Bounds on the lowest ²Σ⁺ and ⁴Σ⁺ levels of BeH₄⁵⁺ (line, R = 1.5 bohr)

Three electrons move in the continuum around fixed nuclei: Be, H(1), H(2), H(3) and H(4) lie on a line in that order, with spacing R, where R = 1.5. In atomic units Ĥ = h₁ + h₂ + h₃ + 1/r₁₂ + 1/r₁₃ + 1/r₂₃, with h = −∇²/2 − 4/r_Be − 1/r_H(1) − 1/r_H(2) − 1/r_H(3) − 1/r_H(4). Energies omit the nuclear repulsion, 3·1/1.5 + 4/1.5 + 2·1/3 + 4/3 + 1/4.5 + 4/4.5 + 4/6 ≈ 8.444. The point group is C∞v, of whose rotations about the z axis only multiples of 45° are used to sort the states. In each of the sectors ²Σ⁺ (totally symmetric) and ⁴Σ⁺, the levels are E₀ ≤ E₁ ≤ …, with each multiplet counted once. Enclose E₀.

Bounds are rounded outwards (lower ones and ρ down, upper ones up). Percentage gaps come from the printed numbers.

The simplest bound unites the centres. With the hydrogen-like g_A = −∇²/2 − 8/r_A, h = (1/2)g_Be + (1/8)g_H(1) + (1/8)g_H(2) + (1/8)g_H(3) + (1/8)g_H(4), so dropping the repulsion and filling each g's shells gives at least −72 for doublets (1s² 2s) and −48 for quartets (1s 2s 2p). The states of h below −1.35 are counted by the eigenvalues above 1 of its Birman–Schwinger kernel. Expanding that in 1925 Sturmians, with a bound on the rest, shows that eigenvalue number 30 is at most 0.996, so there are only 29: 11×σ + 6×π + 2×δ + φ. Gaussian orbitals |i⟩ approximate those, and 7×σ + δ + 2×π more allow for correlation. Bounds on their residuals prove h ≥ Σ eᵢ|i⟩⟨i| − 1.35(1 − P), where P projects on all 42. These are the main ones used below, with their radius about the centre of charge, their mean inverse distance from each kind of centre (which shows where they sit) and their e:

orbital | √⟨r²⟩ | ⟨1/r_Be⟩ | ⟨1/r_H(1)⟩ | ⟨1/r_H(2)⟩ | ⟨1/r_H(3)⟩ | ⟨1/r_H(4)⟩ | e
1σ | 1.91 | 4.01 | 0.67 | 0.33 | 0.22 | 0.17 | −9.428
2σ | 1.24 | 0.86 | 1.40 | 0.61 | 0.32 | 0.21 | −4.139
1π | 2.09 | 1.02 | 0.64 | 0.35 | 0.23 | 0.17 | −3.336
3σ | 1.90 | 0.45 | 0.61 | 1.14 | 0.76 | 0.37 | −3.279
4σ | 2.8 | 1.05 | 0.46 | 0.28 | 0.20 | 0.15 | −3.057
5σ | 2.8 | 0.42 | 0.53 | 0.61 | 0.93 | 0.63 | −2.719
6σ | 2.8 | 0.49 | 0.72 | 0.48 | 0.41 | 0.46 | −2.244
1δ | 2.6 | 0.50 | 0.47 | 0.34 | 0.24 | 0.18 | −2.003
1φ | 3.5 | 0.32 | 0.33 | 0.29 | 0.23 | 0.18 | −1.390

Without repulsion a configuration has its bare energy, the sum of its e. Bazley's projection restores part of the repulsion: by Cauchy–Schwarz, 1/r₁₂ is at least the operator that is (Q r₁₂ Q)⁻¹ on a set Q of orbital pairs and 0 elsewhere. One use of it is to split Ĥ into pairs, as half the sum of hᵢ + hⱼ + 2/rᵢⱼ. Each term is then above −12.348 (³Σ⁺) as a triplet and −14.737 (¹Σ⁺) as a singlet. That gives (3/4)(−12.348 − 14.737) ≥ −20.314 for doublets, which have on average 3/2 pairs of each kind, and (3/2)(−12.348) ≥ −18.522 for quartets, whose three pairs are all triplets. With the three projected repulsions kept together, a state with an electron outside P is only known to lie above the other two electrons' bound plus that electron's −1.35. That is a ceiling on the bounds, at −16.705 − 1.35 = −18.055 for doublets and −12.887 − 1.35 = −14.237 for quartets. With all pairs in Q, the sectors with the lowest bounds are:

sector | lowest configuration | bare | configurations | E₀ ≥
²Σ⁺ | (1σ)² 2σ | −9.428 − 9.428 − 4.139 = −22.995 | 3513 | −19.616
²Π | (1σ)² 1π | −9.428 − 9.428 − 3.336 = −22.192 | 4326 | −18.548
²Δ | (1σ)² 1δ | −9.428 − 9.428 − 2.003 = −20.859 | 2951 | ceiling
²Φ | (1σ)² 1φ | −9.428 − 9.428 − 1.390 = −20.246 | 1827 | ceiling
⁴Σ⁺ | 1σ 2σ 3σ | −9.428 − 4.139 − 3.279 = −16.846 | 1482 | −15.381
⁴Π | 1σ 2σ 1π | −9.428 − 4.139 − 3.336 = −16.903 | 2048 | −14.908
⁴Σ⁻ | 1σ (1π)² | −9.428 − 3.336 − 3.336 = −16.100 | 882 | ceiling
⁴Δ | 1σ 2σ 1δ | −9.428 − 4.139 − 2.003 = −15.570 | 1360 | ceiling
⁴Φ | 1σ 2σ 1φ | −9.428 − 4.139 − 1.390 = −14.957 | 844 | ceiling

The next bare energies in ²Σ⁺ are (1σ)² 3σ at −22.135, (1σ)² 4σ at −21.913 and (1σ)² 5σ at −21.575. The next bare energies in ⁴Σ⁺ are 1σ 2σ 4σ at −16.624, 1σ 2σ 5σ at −16.286 and 1σ 2σ 6σ at −15.811. With Q limited to pairs of the lowest orbitals (32 s in all), the ceiling and the first two levels' bounds are:

orbitals | ²Σ⁺ ceiling | E₀ ≥ | E₁ ≥ | ⁴Σ⁺ ceiling | E₀ ≥ | E₁ ≥
2 | −18.357 | −20.287 | −20.065 | −14.289 | −16.219 | −15.997
4 | −18.353 | −20.283 | −20.061 | −14.289 | −16.219 | −15.997
5 | −18.349 | −20.057 | −19.933 | −14.276 | −15.984 | −15.646
7 | −18.311 | −19.894 | −19.488 | −14.268 | −15.443 | −15.163
11 | −18.303 | −19.880 | −19.476 | −14.261 | −15.426 | −14.932
18 | −18.300 | −19.877 | −19.472 | −14.261 | −15.423 | −14.927
29 | −18.287 | −19.862 | −19.457 | −14.257 | −15.415 | −14.914
36 | −18.257 | −19.827 | −19.420 | −14.250 | −15.402 | −14.900
42 | −18.055 | −19.616 | −19.208 | −14.237 | −15.381 | −14.876

For a normalized ψ of K symmetrized correlated Gaussians, λ = ⟨Ĥ⟩ is an upper bound and r = (Ĥ − λ)ψ is the residual. If λ < ρ ≤ E₁, then (Ĥ − E₀)(Ĥ − ρ) ≥ 0, which gives Temple's E₀ ≥ λ − ‖r‖²/(ρ − λ). Even with half its kinetic energy, h is certified to stay above −21. So with T the electrons' kinetic energy and any s > 0, Ĥ + c ≥ (T + s)/2 for c = 63 + s/2. Dividing the product by Ĥ + c discounts the residual's short wavelengths, and gives the weighted bound E₀ ≥ λ − μ(ρ + c)/(ρ − λ) for a certified μ ≥ 2⟨r|(T + s)⁻¹|r⟩. Both norms are rounded up far enough to cover the rounding of λ.

²Σ⁺ has ρ = −19.208, s = 20 and c = 73:

K | λ | ‖r‖² | μ | Temple's bound | weighted bound | seconds
4 | −19.082 | 75.7 | 0.194 | no bound | no bound | 0.1
8 | −19.217 | 61.9 | 0.132 | −6897.0 | −808.167 | 0.3
16 | −19.291 | 43.4 | 0.0635 | −542.2 | −60.446 | 0.7
32 | −19.327 | 28.2 | 0.0259 | −256.4 | −31.035 | 1.7
64 | −19.339 | 13.7 | 0.00657 | −124.0 | −22.037 | 7.0
128 | −19.342 | 7.44 | 0.00156 | −74.9 | −19.969 | 28
256 | −19.342 | 3.90 | 0.000282 | −48.5 | −19.456 | 120

In the last row ρ − λ = 0.134, so the weighted bound subtracts 0.000282·53.792/0.134 ≤ 0.114.

⁴Σ⁺ has ρ = −14.876, s = 20 and c = 73:

K | λ | ‖r‖² | μ | Temple's bound | weighted bound | seconds
4 | −15.042 | 54.5 | 0.174 | −343.4 | −75.968 | 0.2
8 | −15.170 | 40.4 | 0.116 | −152.6 | −38.104 | 0.4
16 | −15.251 | 35.2 | 0.0783 | −109.2 | −27.388 | 1.0
32 | −15.297 | 23.2 | 0.0325 | −70.5 | −19.785 | 3.2
64 | −15.315 | 13.5 | 0.0129 | −46.1 | −17.023 | 9.6
128 | −15.321 | 6.77 | 0.00362 | −30.6 | −15.794 | 31
256 | −15.323 | 3.66 | 0.000903 | −23.52 | −15.441 | 120

In the last row ρ − λ = 0.447, so the weighted bound subtracts 0.000903·58.124/0.447 ≤ 0.118.

Here are the lower bounds together. In brackets is each one's gap to the best upper bound, relative to the ionization energy (the ion's ground energy, from a separate trial function, less this level's upper bound: −16.446 + 19.342 = 2.896 for ²Σ⁺) and the mean electron repulsion (1.341 for ⁴Σ⁺).

method | ²Σ⁺ | ⁴Σ⁺
united centres | −72 (1818%) | −48 (2437%)
bare | −22.995 (126%) | −16.846 (114%)
pairs | −20.314 (34%) | −18.522 (239%)
Bazley, 42 orbitals | −19.616 (9.5%) | −15.381 (4.3%)
Temple | −48.5 (1007%) | −23.52 (611%)
weighted | −19.456 (3.9%) | −15.441 (8.8%)
E₀ ∈ | [−19.456, −19.342] | [−15.381, −15.323]

⁴Σ⁺ − ²Σ⁺ is in [3.961, 4.133], and the first row whose bound on ⁴Σ⁺ proves that order is "bare". Adding at least 8.444 for the centres puts ²Σ⁺ above −11.012, at least 3.085 above separated ground-state Be²⁺ + H + H⁺ + H⁺ + H⁺ (at most −(4 − 5/16)² − 1/2 ≤ −14.097, by a screened 1s² trial function). Adding at least 8.444 for the centres puts ⁴Σ⁺ above −6.937, at least 2.063 above separated ground-state Be³⁺ + H + H + H⁺ + H⁺ (−8 − 1/2 − 1/2 = −9). The lowest doublet is ²Σ⁺, as the same methods give ²Π ≥ −18.548 and at least −18.055 in every other sector. The lowest quartet is ⁴Σ⁺, as the same methods give ⁴Π ≥ −14.908 and at least −14.237 in every other sector. The last trial functions have these means, which are not bounds (Σ runs over the electrons or their pairs, and equivalent centres are averaged):

state | kinetic energy | r₁₂ | Σ1/rᵢⱼ | Σ1/r_Be | Σ1/r_H(1) | Σ1/r_H(2) | Σ1/r_H(3) | Σ1/r_H(4)
²Σ⁺ | 14.578 | 1.98 | 3.093 | 7.834 | 2.346 | 1.680 | 1.012 | 0.640
⁴Σ⁺ | 10.433 | 2.94 | 1.341 | 5.047 | 2.482 | 1.866 | 1.618 | 0.945